Raising a lower bound a few operators at a time: 4 electrons in 5 orbitals of the molecule [CH]#[Ga], with one electron added

The molecule CHGa (SMILES [CH]#[Ga]). It lies in the xy plane. Bond lengths in Å: C–Ga 1.89; C–H 1.12. We keep 4 electrons in 5 atom-centred combinations of RHF/def2-SVP orbitals, and freeze the other 34. They are 1 = sp(C→H), 2 = s(H), 3 = pz(C), 4 = pz(Ga), 5 = p(Ga).

Let a_p and b_p remove an up and a down electron from orbital p, and E_pq = a_p†a_q + b_p†b_q. Then H = Σ h_pq E_pq + ½ Σ (pq|rs) (E_pq E_rs − δ_qr E_ps) is defined by these rounded integrals, with h_pq = h_qp and (pq|rs) = (qp|rs) = (rs|pq). Any others are set to zero. That can drop small repulsion integrals, apart from their mean field, which we add to h. With that and the rounding, this H is only a model of the active space. Energies are in millihartree.
h11 = −1927, h22 = −1548, h33 = −1663, h44 = −822, h55 = −820, h12 = −410, h15 = 61, h25 = 36, h34 = −74
(11|11) = 801, (11|22) = 494, (11|33) = 581, (11|44) = 224, (11|55) = 222, (22|22) = 801, (22|33) = 367, (22|44) = 189, (22|55) = 198, (33|33) = 564, (33|44) = 233, (33|55) = 221, (44|44) = 319, (44|55) = 284, (55|55) = 323
(12|12) = 16, (13|13) = 59, (23|23) = 5, (34|34) = 5, (45|45) = 19
(11|12) = 7, (11|15) = 4, (11|34) = −12, (22|12) = 27, (22|34) = 2, (33|12) = −8, (33|15) = −2, (33|34) = −6, (44|25) = 3, (55|25) = 3, (55|34) = −2
(12|34) = 2, (13|14) = −4, (13|23) = 4, (13|35) = −3, (13|45) = −3, (15|34) = −2

Here we add one electron, and keep the same orbitals and geometry.

E₀ is the lowest energy of this finite-basis H for 5 electrons with total spin 1/2. ⟨H⟩ is linear in the moments γ_pq = ⟨E_pq⟩ and Γ(pq|rs) = ⟨E_pq E_rs⟩ − δ_qr γ_ps, the spin-free one- and two-electron reduced density matrices (RDMs). As H is real, we can take the state to be real, with γ_pq = γ_qp and Γ(pq|rs) = Γ(rs|pq) = Γ(qp|sr). Minimizing ⟨H⟩ over all values of the moments that meet a chosen set of necessary conditions is a semidefinite program, and gives a lower bound (the variational 2-RDM method, or bootstrap).

Our operators are the excitations E_pq, the triplet excitations M_pq = √6 b_p†a_q, the singlet pairs S_pq = b_q a_p + b_p a_q, the triplet pairs T_pq = √6 a_q a_p, the hole pairs S† and T†, and c_p = √2 a_p and c†. The square roots only clear fractions. Averaging a state over all directions of its spin leaves γ and Γ unchanged, so we always do so, for trial states too. Then γ and Γ determine the averages of our operators' products. Normal ordering gives
⟨E_pq†E_rs⟩ = δ_pr γ_qs + Γ(qp|rs)
⟨M_pq†M_rs⟩ = 3δ_pr γ_qs − Γ(qp|rs) − 2Γ(qs|rp)
⟨S_pq†S_rs⟩ = Γ(pr|qs) + Γ(ps|qr)
For holes, add 2δ_pq w_rs + 2δ_rs w_pq − δ_ps w_rq − δ_rq w_ps to each Γ(pq|rs), where w = δ − γ.

The N-representability conditions that we impose are:
- Sum rules, two for the number of electrons and one for the total spin: Σ γ_pp = 5, Σ_r Γ(pq|rr) = 4γ_pq and Σ Γ(pq|qp) = −4.
- Box bounds: 0 ≤ γ_pp ≤ 2, 0 ≤ Γ(pp|qq) ≤ 4, and any other γ is within ±1 and Γ within ±2.
- ⟨A†A⟩ ≥ 0 for each single operator A above.
- The square O†O has ⟨O†O⟩ ≥ 0 for every real combination O of the operators in a chosen basis, so that their moment matrix ⟨A†B⟩ is positive semidefinite. It has a block for each type of operator, and the constant 1 counts as type E. Complete blocks give the P (S, T), Q (S†, T†) and G (E, M) conditions.

This H is small enough to diagonalize, so we do that first. To make a trial state, we take the main kets of the exact lowest state, and optimize and round their amplitudes. This trial state, which we don't normalize, gives an upper bound. In its kets, pq creates the singlet pair a_p†b_q† + a_q†b_p†, pp creates a_p†b_p†, and a lone p creates a_p†.
ψ = 50|12 33 5⟩ + 43|11 33 5⟩ + 40|22 33 5⟩ + 31|12 34 5⟩ + 29|11 34 5⟩ + 21|22 34 5⟩ + 8|11 44 5⟩ + 8|33 55 1⟩ + 8|33 55 2⟩ + 7|12 44 5⟩ + 4|22 44 5⟩ + 4|34 55 1⟩ + 3|11 45 3⟩ + 3|12 45 3⟩ + 3|34 55 2⟩ + 2|13 24 5⟩ + 2|22 45 3⟩ + |11 33 2⟩ + |11 34 2⟩
Its energy is U ≈ −4646.839, and its correlation energy, counted from the determinant of its most occupied natural orbitals, is 26. The orbitals hold 1.07, 0.92, 1.58, 0.42 and 1.01 electrons. By the gap we mean U minus the lower bound, and by a gain or loss a rise or fall of the lower bound. We also solve with complete blocks beforehand, and use that bound and E₀ to judge our progress and decide when to stop.

We start from 25 operators, and add 24 by a quick search that, after each solve, takes the candidate with the highest estimated gain per operator. That gives this basis:
Complete blocks: S, T, T†
Block E: E11, E12, E21, E44, E55
Block S†: all but S14†, S24†, S34†, S35†, S44† and S45†
The bound is then −4685.7.

At each step we look for single operators or small groups that would rule out the current minimizer, and shortlist them, mainly by cheap estimates that use ψ. We try each candidate by solving again, and keep the one that raises the bound most per operator. Those that we show or work through are picked afterwards: the winner, and a sample that favours large gains and violations. Choices are made before rounding, and ties or very near ties are broken arbitrarily. Gains, losses and computed bounds follow from the rounded gaps, so a very small gain or loss shows as zero. Moments, matrix entries, weights and other diagnostics are each rounded from unrounded values, so they can disagree in the last digits, or show as zero when small. Numbers are computed in floating point unless they are called proved. Proved bounds are rounded outwards, and the windows between them come from the printed numbers, as do percentages. By the minimizer we mean the optimal moments, taken near their analytic centre if they aren't unique.

The dual solution is a certificate: it writes ⟨H⟩ as the bound plus nonnegative terms, such as weighted squares. A term's slack is its value in ψ, so the slacks add up to the gap and show where the bound, or ψ, falls short. In a tight certificate, an operator's square can therefore have a large weight only if the operator nearly annihilates ψ. A certificate's split into squares isn't unique, so squares that we quote in different places can come from different splits. In tables, O combines the new operators, and perhaps some already in the basis, so that its square has a negative average at the minimizer.

Step 1. The gap is 38.9. We try 22 candidates, and show 8.
The off-diagonal moments that lower the minimizer's energy most, relative to ψ, are γ34 = 0.85 (0.77 in ψ; coefficient −148 in ⟨H⟩, counting every term with this moment), γ15 = −0.18 (−0.09 in ψ; coefficient 122 in ⟨H⟩), Γ(11|34) = 0.98 (0.84 in ψ; coefficient −24 in ⟨H⟩) and Γ(45|54) = −0.43 (−0.27 in ψ; coefficient 19 in ⟨H⟩).
add | O | ⟨O†O⟩ | in ψ | gain
E22, E33, E34 | E33 − 0.8 E55 − 0.7 E34 − 0.1 E22 | −0.16 | 0.067 | 16.9
E31, E35, E45 | E35 + 0.8 E45 − 0.3 E31 | −0.47 | 0.065 | 3.8
E34 | E44 − 0.8 E11 + 0.8 E34 − 0.4 E21 | −0.13 | 0.086 | 3.9
E35, E45 | E35 + 0.8 E45 | −0.38 | 0.053 | 3.2
M11, M12 | M12 − 0.6 M11 | −0.16 | 0.053 | 3.0
S34† | S33† + 0.3 S34† | −0.090 | 0.0031 | 3.4
S35†, S45† | S35† + 0.9 S45† | −0.44 | 0.085 | 2.6
S44† | S33† − 0.2 S44† | −0.077 | 0.011 | 2.2
We keep E22, E33 and E34. The operator E33 − 2 E34 takes an electron from the antibonding combination of pz(C) and pz(Ga), φ3 − 2φ4 (where φ_p is orbital p), which holds only 0.03 electrons. So its square averages to only 0.17 in ψ, against 2.8 for E33 alone. The new certificate has E33 in the square of E11 − 0.57 E12 − 0.55 E55 − 0.38 E34 + 0.29 E33 + …, with weight 106, and its cross terms with E33 supply −23 of the coefficient −148 of γ34 in ⟨H⟩.

Step 2. The gap is 21.98. We try 22 candidates, and show 8.
(a) The minimizer has Γ(33|33) = 0.98 (1.19 in ψ). For A = S33†, B = S34† and C = S44†,
⟨A†A⟩ = 4 − 4γ33 + 2Γ(33|33) = 0.00
⟨A†B⟩ = −2γ34 + 2Γ(33|34) = −0.38, ⟨B†B⟩ = 2 − γ33 − γ44 + Γ(33|44) + Γ(34|43) = 0.92
⟨A†C⟩ = 2Γ(34|34) = 0.44, ⟨B†C⟩ = −2γ34 + 2Γ(34|44) = −1.24, ⟨C†C⟩ = 4 − 4γ44 + 2Γ(44|44) = 1.97
So O = A + 0.4B + 0.01C has ⟨O†O⟩ = −0.16, against 0.015 in ψ.
Adding S34† and S44† gains 4.48, and separately they gain 2.98 and 2.74.
(b) The minimizer has Γ(33|33) = 0.98 (1.19 in ψ) and Γ(23|24) = 0.11 (0.00 in ψ; coefficient 0 in ⟨H⟩). For A = S33†, B = S12†, C = S22† and D = S34†,
⟨A†A⟩ = 4 − 4γ33 + 2Γ(33|33) = 0.00
⟨A†B⟩ = 2Γ(13|23) = 0.06, ⟨B†B⟩ = 2 − γ11 − γ22 + Γ(11|22) + Γ(12|21) = 1.25
⟨A†C⟩ = 2Γ(23|23) = −0.05, ⟨B†C⟩ = −2γ12 + 2Γ(12|22) = −1.07, ⟨C†C⟩ = 4 − 4γ22 + 2Γ(22|22) = 0.93
⟨A†D⟩ = −2γ34 + 2Γ(33|34) = −0.38, ⟨B†D⟩ = Γ(13|24) + Γ(14|23) = 0.41, ⟨C†D⟩ = 2Γ(23|24) = 0.23, ⟨D†D⟩ = 2 − γ33 − γ44 + Γ(33|44) + Γ(34|43) = 0.92
So O = A − 0.8B − 0.8C + 0.7D has ⟨O†O⟩ = −0.79, against 0.18 in ψ.
Adding S34† gains 2.98.
Gains from other candidates: E14, E35 and E45 → 0.59; E43 → 4.12; E51 → 0.57; M14, M24 and M32 → 0.45; M14, M32 and M42 → 0.30; M21, M34 and M44 → 1.56.
We keep E43, which moves an electron from pz(C) to pz(Ga). The operator E43 − 2 E44 takes an electron from the antibonding combination of pz(C) and pz(Ga), φ3 − 2φ4, which holds only 0.03 electrons. So its square averages to only 0.25 in ψ, against 2.0 for E43 alone. The new certificate has E43 in the square of E55 + 0.77 E44 − 0.62 E33 − 0.35 E43 + …, with weight 49, and its cross terms with E43 supply −27 of the coefficient −148 of γ34 in ⟨H⟩.

Step 3. The gap is 17.86. We try 22 candidates, and show 9.
Slack in each block or other part of the certificate, leaving out any that rounds to zero: single operators 0.5, E 3.8, S 4.9, S† 3.4, T 3.0, T† 2.3.
(a) The minimizer has Γ(33|33) = 1.04 (1.19 in ψ) and Γ(23|24) = 0.10 (0.00 in ψ; coefficient 0 in ⟨H⟩). For A = S12†, B = S22†, C = S33† and D = S34†,
⟨A†A⟩ = 2 − γ11 − γ22 + Γ(11|22) + Γ(12|21) = 1.22
⟨A†B⟩ = −2γ12 + 2Γ(12|22) = −1.07, ⟨B†B⟩ = 4 − 4γ22 + 2Γ(22|22) = 0.96
⟨A†C⟩ = 2Γ(13|23) = 0.08, ⟨B†C⟩ = 2Γ(23|23) = −0.06, ⟨C†C⟩ = 4 − 4γ33 + 2Γ(33|33) = 0.01
⟨A†D⟩ = Γ(13|24) + Γ(14|23) = 0.38, ⟨B†D⟩ = 2Γ(23|24) = 0.20, ⟨C†D⟩ = −2γ34 + 2Γ(33|34) = −0.28, ⟨D†D⟩ = 2 − γ33 − γ44 + Γ(33|44) + Γ(34|43) = 0.96
So O = A + B − C − 0.7D has ⟨O†O⟩ = −0.72, against 0.19 in ψ.
Adding S34† gains 3.14.
(b) The minimizer has Γ(33|33) = 1.04 (1.19 in ψ) and Γ(34|34) = 0.09 (0.17 in ψ; coefficient 5 in ⟨H⟩). For A = S33†, B = S34† and C = S44†,
⟨A†A⟩ = 4 − 4γ33 + 2Γ(33|33) = 0.01
⟨A†B⟩ = −2γ34 + 2Γ(33|34) = −0.28, ⟨B†B⟩ = 2 − γ33 − γ44 + Γ(33|44) + Γ(34|43) = 0.96
⟨A†C⟩ = 2Γ(34|34) = 0.17, ⟨B†C⟩ = −2γ34 + 2Γ(34|44) = −1.38, ⟨C†C⟩ = 4 − 4γ44 + 2Γ(44|44) = 2.10
So O = A + 0.7B + 0.4C has ⟨O†O⟩ = −0.21, against 0.048 in ψ.
Adding S34† and S44† gains 3.74, and separately they gain 3.14 and 0.64.
Gains from other candidates: E14, E35 and E45 → 1.93; E35 and E45 → 1.74; E51 → 0.60; M12 and M34 → 0.81; M33 and M34 → 1.64; S35† → 0.61; S44† → 0.64.
We keep S34†, which puts a singlet pair into pz(C) and pz(Ga). To see why S33† and S34† go together, note that S33†|12 44 5⟩ = −S34†|12 34 5⟩. These kets have amplitudes 7 and 31 in ψ, so they cancel in S33† + 0.23 S34†. Its square averages to 0.0014 in ψ, against 0.049 for S33† alone. The new certificate has S34† in the square of S33† + 0.22 S34† − 0.18 S22† − 0.17 S12† + …, with weight 33, and its cross terms with S34† supply −29 of the coefficient −148 of γ34 in ⟨H⟩.

Step 4. The gap is 14.72. We try 22 candidates, and show 7.
Terms with most slack, taking at most one from each block: the square of E44 + 0.98 E55 − 0.93 E11 + 0.81 E34 + … with weight 37 has 2.1; the square of S13† + 0.51 S23† with weight 65 has 1.5; the square of T45 − 0.66 T23 − 0.63 T35 + 0.56 T13 + … with weight 14 has 1.5.
Off the diagonal, the energy is lowered most by γ15 = −0.13 (−0.09 in ψ; coefficient 122 in ⟨H⟩), Γ(13|31) = −0.89 (−0.85 in ψ; coefficient 59 in ⟨H⟩), Γ(13|13) = −0.029 (0.000 in ψ; coefficient 59 in ⟨H⟩) and Γ(45|54) = −0.35 (−0.27 in ψ; coefficient 19 in ⟨H⟩).
The minimizer has Γ(34|43) = 0.457 (0.39 in ψ; coefficient 5 in ⟨H⟩), Γ(33|44) = 0.457 (0.39 in ψ), γ33 = 1.543 (1.58 in ψ), γ44 = 0.457, Γ(33|33) = 1.105 and Γ(44|44) = 0.021. For O = M33 + M44,
⟨O†O⟩ = [3γ33 − 3Γ(33|33)] + [3γ44 − 3Γ(44|44)] − 2[Γ(33|44) + 2Γ(34|43)] = 1.314 + 1.308 − 2.742 = −0.120, against 0.032 in ψ.
Adding M33 and M44 gains 0.47.
Other candidates:
add | O | ⟨O†O⟩ | in ψ | gain
E14, E35, E45 | E35 + 0.7 E45 − 0.2 E14 | −0.30 | 0.037 | 0.91
E35, E45 | E35 + 0.7 E45 | −0.26 | 0.028 | 0.77
E51 | E55 − 0.32 E11 − 0.3 E22 − 0.3 E34 + 0.2 E51 − 0.13 E43 | −0.016 | 0.012 | 0.65
M34, M55 | M34 − 0.1 M55 | −0.034 | 0.094 | 0.21
S14†, S35†, S45† | S35† + 0.7 S45† − 0.2 S14† | −0.30 | 0.055 | 1.67
S44† | S34† − 0.8 S25† − 0.7 S15† + 0.6 S44† | −0.50 | 0.030 | 0.60
We keep E51, which moves an electron from sp(C→H) to p(Ga).

Step 5. The gap is 14.07. We try 22 candidates, and show 12.
(a) The minimizer has Γ(35|54) = −0.56 (−0.44 in ψ; coefficient 0 in ⟨H⟩), γ55 = 1.01, Γ(35|53) = −0.79 and Γ(45|54) = −0.36. For O = E35 + 0.7 E45,
⟨O†O⟩ = [γ55 + Γ(35|53)] + 0.49[γ55 + Γ(45|54)] + 1.4Γ(35|54) = 0.22 + 0.32 − 0.78 = −0.24, against 0.028 in ψ.
Adding E35 and E45 gains 1.00, though neither helps alone.
(b) The minimizer has Γ(13|45) = 0.18 (0.03 in ψ; coefficient −6 in ⟨H⟩) and Γ(33|44) = 0.47 (0.39 in ψ). For A = M34, B = M15, C = M25 and D = M55,
⟨A†A⟩ = 3γ44 − 2Γ(33|44) − Γ(34|43) = 0
⟨A†B⟩ = −2Γ(13|45) − Γ(15|43) = −0.30, ⟨B†B⟩ = 3γ55 − 2Γ(11|55) − Γ(15|51) = 1.27
⟨A†C⟩ = −2Γ(23|45) − Γ(25|43) = 0.02, ⟨B†C⟩ = −2Γ(12|55) − Γ(15|52) = −1.47, ⟨C†C⟩ = 3γ55 − 2Γ(22|55) − Γ(25|52) = 1.70
⟨A†D⟩ = −Γ(34|55) − 2Γ(35|54) = 0.32, ⟨B†D⟩ = −3Γ(15|55) = 0.29, ⟨C†D⟩ = −3Γ(25|55) = 0.24, ⟨D†D⟩ = 3γ55 − 3Γ(55|55) = 2.92
So O = A + 0.8B + 0.6C − 0.2D has ⟨O†O⟩ = −0.60, against 0.16 in ψ.
Adding M15, M25, M34 and M55 gains 0.58.
Gains from other candidates: E14, E24, E35 and E45 → 2.77; E24, E35 and E45 → 1.10; E31, E35 and E45 → 1.73; M12 and M34 → 0.41; M21 and M34 → 0.31; M33 and M34 → 0.39; M33 and M44 → 0.37; S14†, S24†, S35† and S45† → 3.04; S35† → 0.07; S44† → 0.52.
We keep S14†, S24†, S35† and S45†. The operator S24† + 1.1 S14† puts an electron into the bonding combination of s(H) and sp(C→H), φ2 + 1.1φ1, which already holds 1.97 electrons. So its square averages to only 0.057 in ψ, against 0.82 for S24† alone. The new certificate has S24† in the square of S14† + 0.91 S24† + 0.38 S13† + 0.03 S23† + …, with weight 13, and its cross terms with S24† supply 0.82 of the coefficient 4 of Γ(22|34) in ⟨H⟩.

Step 6. The gap is 11.03. We try 20 candidates, and show 8.
Terms with most slack: the square of E55 + 0.79 E44 − 0.71 E11 + 0.51 E34 + … with weight 70 has 1.8; the square of S13 − 0.98 S23 + 0.16 S45 − 0.11 S24 + … with weight 30 has 1.0; the square of T23 − 0.68 T13 − 0.45 T14 + 0.12 T35 + … with weight 14 has 1.0.
(a) The minimizer has Γ(11|22) = 0.607 (0.582 in ψ) and Γ(12|21) = 0.600 (0.579 in ψ; coefficient 16 in ⟨H⟩). For A = M12 and B = M11,
⟨A†A⟩ = 3γ22 − 2Γ(11|22) − Γ(12|21) = 0.949
⟨A†B⟩ = 3γ12 − 3Γ(11|12) = 1.323, ⟨B†B⟩ = 3γ11 − 3Γ(11|11) = 1.807
So O = A − 0.7B has ⟨O†O⟩ = −0.018, against 0.015 in ψ.
Adding M11 and M12 gains 0.14.
(b) The minimizer has Γ(35|54) = −0.474 (−0.44 in ψ; coefficient 0 in ⟨H⟩), γ55 = 1.012, Γ(35|53) = −0.732 and Γ(45|54) = −0.29. For O = E35 + 0.6 E45,
⟨O†O⟩ = [γ55 + Γ(35|53)] + 0.36[γ55 + Γ(45|54)] + 1.2Γ(35|54) = 0.280 + 0.260 − 0.569 = −0.029, against 0.019 in ψ.
Adding E35 and E45 gains 0.47, though neither helps alone.
(c) The minimizer has Γ(14|54) = 0.026 (0.000 in ψ; coefficient 0 in ⟨H⟩) and Γ(34|44) = 0.074 (0.097 in ψ; coefficient 0 in ⟨H⟩). For A = S34†, B = S15†, C = S25† and D = S44†,
⟨A†A⟩ = 2 − γ33 − γ44 + Γ(33|44) + Γ(34|43) = 0.85
⟨A†B⟩ = Γ(13|54) + Γ(14|53) = 0.025, ⟨B†B⟩ = 2 − γ11 − γ55 + Γ(11|55) + Γ(15|51) = 0.47
⟨A†C⟩ = Γ(23|54) + Γ(24|53) = 0.032, ⟨B†C⟩ = −γ12 + Γ(12|55) + Γ(15|52) = −0.478, ⟨C†C⟩ = 2 − γ22 − γ55 + Γ(22|55) + Γ(25|52) = 0.50
⟨A†D⟩ = −2γ34 + 2Γ(34|44) = −1.38, ⟨B†D⟩ = 2Γ(14|54) = 0.05, ⟨C†D⟩ = 2Γ(24|54) = 0.05, ⟨D†D⟩ = 4 − 4γ44 + 2Γ(44|44) = 2.29
So O = A − 0.9B − 0.9C + 0.6D has ⟨O†O⟩ = −0.18, against 0.025 in ψ.
Adding S44† gains 0.46.
Gains from other candidates: E24, E35 and E45 → 0.51; E25 → 0.19; E35, E45 and E54 → 0.52; M11, M12 and M34 → 1.11; M33, M34 and M43 → 0.21.
We keep S44†, which puts a singlet pair into pz(Ga). The operator S44† + 2 S34† puts an electron into the bonding combination of pz(Ga) and pz(C), φ4 + 2φ3, which already holds 1.97 electrons. So its square averages to only 0.068 in ψ, against 2.4 for S44† alone. The new certificate has S44† in the square of S33† + 0.75 S34† − 0.39 S11† + 0.34 S44† + …, with weight 10.

Step 7. The gap is 10.57. We try 13 candidates, and show 7.
Off the diagonal, the energy is lowered most by γ15 = −0.119 (−0.086 in ψ; coefficient 122 in ⟨H⟩), Γ(13|31) = −0.89 (−0.85 in ψ; coefficient 59 in ⟨H⟩), Γ(13|13) = −0.028 (0.000 in ψ; coefficient 59 in ⟨H⟩) and Γ(45|54) = −0.31 (−0.27 in ψ; coefficient 19 in ⟨H⟩).
add | O | ⟨O†O⟩ | in ψ | gain
E13, E14 | E14 − 0.6 E13 | −0.0048 | 0.024 | 0.01
E15 | E34 + 0.7 E44 − 0.6 E33 − 0.24 E15 − 0.18 E51 − 0.16 E43 | −0.017 | 0.050 | 0.40
E25 | E34 − 0.6 E33 + 0.4 E44 + 0.3 E25 − 0.1 E51 | −0.021 | 0.071 | 0.30
E52 | E52 − 0.8 E51 + 0.4 E55 − 0.3 E33 | −0.030 | 0.049 | 0.23
M11, M12 | M12 − 0.73 M11 | −0.0076 | 0.010 | 0.03
M11, M12, M34 | M12 + M34 − 0.6 M11 | −0.16 | 0.10 | 0.98
M33, M34 | M34 − 0.2 M33 | −0.0017 | 0.013 | 0.00
We keep E15, which moves an electron from p(Ga) to sp(C→H).

Step 8. The gap is 10.17. We try 11 candidates, and show 8.
(a) The minimizer has Γ(13|42) = −0.31 (−0.38 in ψ; coefficient 0 in ⟨H⟩). For A = M12, B = M34 and C = M11,
⟨A†A⟩ = 3γ22 − 2Γ(11|22) − Γ(12|21) = 0.96
⟨A†B⟩ = −Γ(12|43) − 2Γ(13|42) = −0.19, ⟨B†B⟩ = 3γ44 − 2Γ(33|44) − Γ(34|43) = 0.04
⟨A†C⟩ = 3γ12 − 3Γ(11|12) = 1.33, ⟨B†C⟩ = −Γ(11|34) − 2Γ(13|41) = −0.13, ⟨C†C⟩ = 3γ11 − 3Γ(11|11) = 1.81
So O = A + 0.9B − 0.6C has ⟨O†O⟩ = −0.15, against 0.087 in ψ.
Adding M11, M12 and M34 gains 1.16.
(b) The minimizer has Γ(11|22) = 0.604 (0.582 in ψ) and Γ(12|21) = 0.600 (0.579 in ψ; coefficient 16 in ⟨H⟩). For A = M12 and B = M11,
⟨A†A⟩ = 3γ22 − 2Γ(11|22) − Γ(12|21) = 0.956
⟨A†B⟩ = 3γ12 − 3Γ(11|12) = 1.325, ⟨B†B⟩ = 3γ11 − 3Γ(11|11) = 1.809
So O = A − 0.7B has ⟨O†O⟩ = −0.013, against 0.015 in ψ.
Adding M11 and M12 gains 0.17.
Gains from other candidates: E14 and E24 → 0.10; E25 → 0.21; E35 and E45 → 0.37; E52 → 0.14; M12, M34 and M44 → 0.28; M33 and M44 → 0.01.
We keep M11, M12 and M34. The operator M11 − 1.1 M12 takes an electron from the antibonding combination of sp(C→H) and s(H), φ1 − 1.1φ2, which holds only 0.02 electrons. So its square averages to only 0.058 in ψ, against 1.8 for M11 alone. The new certificate has M11 in the square of M12 − 0.73 M11 + 0.3 M34, with weight 33, and its cross terms with M11 supply −142 of the coefficient −820 of γ12 in ⟨H⟩.

Step 9. The gap is 9.01. We try 21 candidates, and show 8.
add | O | ⟨O†O⟩ | in ψ | gain
E25 | E15 + E25 + 0.7 E34 + 0.6 E11 − 0.6 E12 − 0.3 E33 | −0.036 | 0.047 | 0.31
M21 | M11 − 0.8 M12 + 0.44 M21 | −0.0064 | 0.010 | 0.27
M21, M55 | M11 − 0.9 M12 − 0.5 M34 + 0.4 M21 + 0.1 M55 | −0.023 | 0.037 | 0.36
M25 | M12 − 0.73 M11 + 0.3 M34 + 0.03 M25 | −0.0017 | 0.011 | 0.04
M33 | M12 − 0.74 M11 + 0.07 M33 | −0.0019 | 0.0094 | 0.01
M44, M55 | M34 + 0.2 M44 − 0.1 M55 | −0.020 | 0.020 | 0.34
M52 | M12 − 0.7 M11 + 0.33 M34 − 0.05 M52 | −0.0027 | 0.015 | 0.09
M55 | M12 − 0.7 M11 + 0.6 M34 − 0.07 M55 | −0.010 | 0.033 | 0.10
We keep E25, which moves an electron from p(Ga) to s(H).

Step 10. The gap is 8.70. We try 21 candidates, and show 10.
(a) The minimizer has Γ(35|54) = −0.505 (−0.44 in ψ; coefficient 0 in ⟨H⟩), Γ(45|54) = −0.333 (−0.27 in ψ; coefficient 19 in ⟨H⟩), γ55 = 1.011 and Γ(35|53) = −0.665. For O = E35 + 0.7 E45,
⟨O†O⟩ = [γ55 + Γ(35|53)] + 0.49[γ55 + Γ(45|54)] + 1.4Γ(35|54) = 0.346 + 0.332 − 0.707 = −0.029, against 0.028 in ψ.
Adding E35 and E45 gains 0.24, though neither helps alone.
(b) The minimizer has Γ(12|12) = 0.379 (0.397 in ψ; coefficient 16 in ⟨H⟩) and Γ(11|22) = 0.597 (0.582 in ψ). For A = M11, B = M12 and C = M21,
⟨A†A⟩ = 3γ11 − 3Γ(11|11) = 1.784
⟨A†B⟩ = 3γ12 − 3Γ(11|12) = 1.3204, ⟨B†B⟩ = 3γ22 − 2Γ(11|22) − Γ(12|21) = 0.981
⟨A†C⟩ = −3Γ(11|12) = −1.572, ⟨B†C⟩ = −3Γ(12|12) = −1.138, ⟨C†C⟩ = 3γ11 − 2Γ(11|22) − Γ(12|21) = 1.409
So O = A − 0.8B + 0.5C has ⟨O†O⟩ = −0.010, against 0.017 in ψ.
Adding M21 gains 0.40.
Gains from other candidates: E31, E35 and E45 → 0.42; E35, E42 and E45 → 0.37; E52 → 0.15; M15 → 0.07; M43 → 0.02; M44 and M55 → 0.33; M51 → 0.04; M55 → 0.10.
We keep M21, which moves an electron from sp(C→H) to s(H) and flips its spin.

Step 11. The gap is 8.30. We try 18 candidates, and show 11.
(a) The minimizer has Γ(33|44) = 0.420 (0.393 in ψ) and Γ(34|43) = 0.411 (0.385 in ψ; coefficient 5 in ⟨H⟩). For A = M34, B = M33 and C = M55,
⟨A†A⟩ = 3γ44 − 2Γ(33|44) − Γ(34|43) = 0.056
⟨A†B⟩ = 3γ34 − 3Γ(33|34) = 0.231, ⟨B†B⟩ = 3γ33 − 3Γ(33|33) = 1.24
⟨A†C⟩ = −Γ(34|55) − 2Γ(35|54) = 0.215, ⟨B†C⟩ = −Γ(33|55) − 2Γ(35|53) = −0.27, ⟨C†C⟩ = 3γ55 − 3Γ(55|55) = 2.93
So O = A − 0.2B − 0.1C has ⟨O†O⟩ = −0.011, against 0.019 in ψ.
Adding M33 and M55 gains 0.57, and separately they gain 0.22 and 0.14.
(b) The minimizer has Γ(33|44) = 0.420 (0.393 in ψ) and Γ(34|43) = 0.411 (0.385 in ψ; coefficient 5 in ⟨H⟩). For A = M34, B = M44 and C = M55,
⟨A†A⟩ = 3γ44 − 2Γ(33|44) − Γ(34|43) = 0.056
⟨A†B⟩ = −3Γ(34|44) = −0.238, ⟨B†B⟩ = 3γ44 − 3Γ(44|44) = 1.26
⟨A†C⟩ = −Γ(34|55) − 2Γ(35|54) = 0.215, ⟨B†C⟩ = −Γ(44|55) − 2Γ(45|54) = 0.25, ⟨C†C⟩ = 3γ55 − 3Γ(55|55) = 2.93
So O = A + 0.2B − 0.1C has ⟨O†O⟩ = −0.013, against 0.020 in ψ.
Adding M44 and M55 gains 0.39, and separately they gain 0.02 and 0.14.
Gains from other candidates: E35, E42 and E45 → 0.32; E52 → 0.18; M33 → 0.22; M33 and M44 → 0.34; M43 → 0.20; M43, M44 and M55 → 0.76; M51 → 0.12; M52 → 0.04; M55 → 0.14.
We keep M33 and M55.

Step 12. The gap is 7.73. We try 14 candidates, and show 8.
(a) The minimizer has Γ(35|54) = −0.487 (−0.44 in ψ; coefficient 0 in ⟨H⟩), Γ(45|54) = −0.325 (−0.27 in ψ; coefficient 19 in ⟨H⟩), Γ(13|45) = 0.096 (0.03 in ψ; coefficient −6 in ⟨H⟩), γ11 = 1.06, γ15 = −0.119, γ55 = 1.007, Γ(13|31) = −0.86, Γ(13|35) = 0.111 and Γ(35|53) = −0.686. For O = E35 + 0.7 E45 − 0.3 E31,
⟨O†O⟩ = [γ55 + Γ(35|53)] + 0.49[γ55 + Γ(45|54)] + 0.09[γ11 + Γ(13|31)] + 1.4Γ(35|54) − 0.6[γ15 + Γ(13|35)] − 0.42Γ(13|45) = 0.321 + 0.334 + 0.018 − 0.682 + 0.005 − 0.040 = −0.044, against 0.042 in ψ.
Adding E31, E35 and E45 gains 0.28, though none of them helps alone.
(b) The minimizer has Γ(12|51) = −0.09 (−0.05 in ψ; coefficient 0 in ⟨H⟩) and Γ(11|22) = 0.589 (0.582 in ψ). For A = M21, B = M11, C = M52 and D = M33,
⟨A†A⟩ = 3γ11 − 2Γ(11|22) − Γ(12|21) = 1.4292
⟨A†B⟩ = −3Γ(11|12) = −1.5694, ⟨B†B⟩ = 3γ11 − 3Γ(11|11) = 1.7721
⟨A†C⟩ = −3Γ(12|52) = 0.079, ⟨B†C⟩ = −Γ(11|25) − 2Γ(12|51) = 0.188, ⟨C†C⟩ = 3γ22 − 2Γ(22|55) − Γ(25|52) = 1.40
⟨A†D⟩ = −Γ(12|33) − 2Γ(13|32) = −0.015, ⟨B†D⟩ = −Γ(11|33) − 2Γ(13|31) = 0.097, ⟨C†D⟩ = −2Γ(23|35) − Γ(25|33) = −0.04, ⟨D†D⟩ = 3γ33 − 3Γ(33|33) = 1.23
So O = A + 0.9B − 0.2C − 0.06D has ⟨O†O⟩ = −0.0088, against 0.014 in ψ.
Adding M52 gains 0.41.
Gains from other candidates: E52 → 0.14; M15 → 0.16; M25 → 0.09; M43, M44 and M52 → 0.70; M44 → 0.16; M51 → 0.41.
We keep M52, which moves an electron from s(H) to p(Ga) and flips its spin.

Step 13. The gap is 7.32. We try 12 candidates, and show 7.
Slack by part: E 2.4, M 0.8, S 1.5, S† 1.3, T 0.5, T† 0.8.
Off the diagonal, the energy is lowered most by γ15 = −0.117 (−0.086 in ψ; coefficient 122 in ⟨H⟩), Γ(13|13) = −0.04 (0.00 in ψ; coefficient 59 in ⟨H⟩), Γ(45|54) = −0.33 (−0.27 in ψ; coefficient 19 in ⟨H⟩) and Γ(13|31) = −0.862 (−0.851 in ψ; coefficient 59 in ⟨H⟩).
Gains from some candidates: E13 and E24 → 0.01; E35, E42 and E45 → 0.20; E52 → 0.13; M25 → 0.06; M43 → 0.10; M44 → 0.14; M51 → 0.11.
A larger group can help where its members can't. So when progress is slow, we may also add many of a block's operators at once, and repeatedly drop those that the certificate needs least. Of the groups along the way that are small enough for one step (never over 14) and keep over 15% of the gain that the pruning starts with, we take the one that gains most per operator. Blocks that are hardly violated or lack fewer than four operators are left out. A dash means that the operators added gain too little to be worth pruning, or that pruning left no such group.
block | lowest eigenvalue if complete | missing operators | gain from all | group left by pruning | its gain | per operator
E | −0.034 | 14 | 1.65 | 1, E13, E14, E23, E24, E31, E32, E35, E41, E42, E45, E52, E53 | 1.53 | 0.12
M | −0.021 | 18 | 0.90 | M15, M22, M43, M44, M51 | 0.75 | 0.15
We keep M15, M22, M43, M44 and M51.

Step 14, showing only what we keep:
step | gap | add | O | ⟨O†O⟩ | in ψ | gain
14 | 6.57 | E52 | E55 + 0.8 E52 − 0.6 E51 − 0.54 E33 − 0.2 E43 − 0.03 E44 | −0.0036 | 0.022 | 0.15

Step 15. The gap is 6.42. We try 7 candidates, and show 4.
Terms with most slack: the square of E11 − 0.92 E55 − 0.89 E44 + 0.52 E22 + … with weight 105 has 1.4; the square of S13 − 0.85 S24 − 0.73 S23 + 0.14 S14 + … with weight 19 has 0.8; the square of S33† + 0.37 S12† + 0.36 S11† + 0.28 S34† + … with weight 41 has 0.6.
Gains from some candidates: E31, E35 and E45 → 0.17; E31 and E42 → 0.03; E35 and E45 → 0.14; M25 → 0.06.
We again try pruning whole blocks.
block | lowest eigenvalue if complete | missing operators | gain from all | group left by pruning | its gain | per operator
E | −0.031 | 13 | 1.50 | 1, E13, E14, E24, E31, E35, E41, E42, E45 | 1.16 | 0.13
M | −0.015 | 13 | 0.21 | M25, M42 | 0.06 | 0.030
We keep the constant, E13, E14, E24, E31, E35, E41, E42 and E45.

With 35 operators added, the bound is −4652.10 and the gap is 5.26. We stop here, because little is left to gain in this way.

Gains from completing one block: E → 0.34; M → 0.12.
Completing every block, which gives all of P, Q and G, would leave a gap of 4.87. Adding the T1 and T2 conditions as well, ⟨O†O + OO†⟩ ≥ 0 for every cubic O, would leave 0.967.

The sum-of-squares certificate for the conditions that we chose, rounded to rational numbers and verified in exact arithmetic, proves E₀ ≥ −4652.10. These are some of its main squares:
weight | operator | slack
531 | E11 + 0.39 E22 + 0.35 E33 − 1.85 + … | 1.1
228 | E22 + 0.45 E12 − 0.38 E21 − 1.19 + … | 0.3
82 | M11 − 0.65 M12 + 0.41 M21 + 0.14 M22 + … | 0.3
28 | S12 − 0.78 S22 − 0.47 S11 + 0.22 S34 + … | 0.3
24 | S12† + 0.88 S22† + 0.27 S11† + 0.15 S34† + … | 0.1
16 | M21 − 0.83 M22 − 0.32 M44 + 0.3 M43 + … | 0.2
The sum E11 + E22 counts the electrons in sp(C→H) and s(H) together, and that number fluctuates much less than its parts: its variance is 0.012 in ψ, against 0.41 for E22 alone.

With the trial state, we have proved −4652.10 ≤ E₀ ≤ −4646.83, a window of 5.27, or 20% of ψ's correlation energy. Our earlier diagonalization gave E₀ ≈ −4647.52, so the lower bound is off by 4.58 and the upper by 0.69.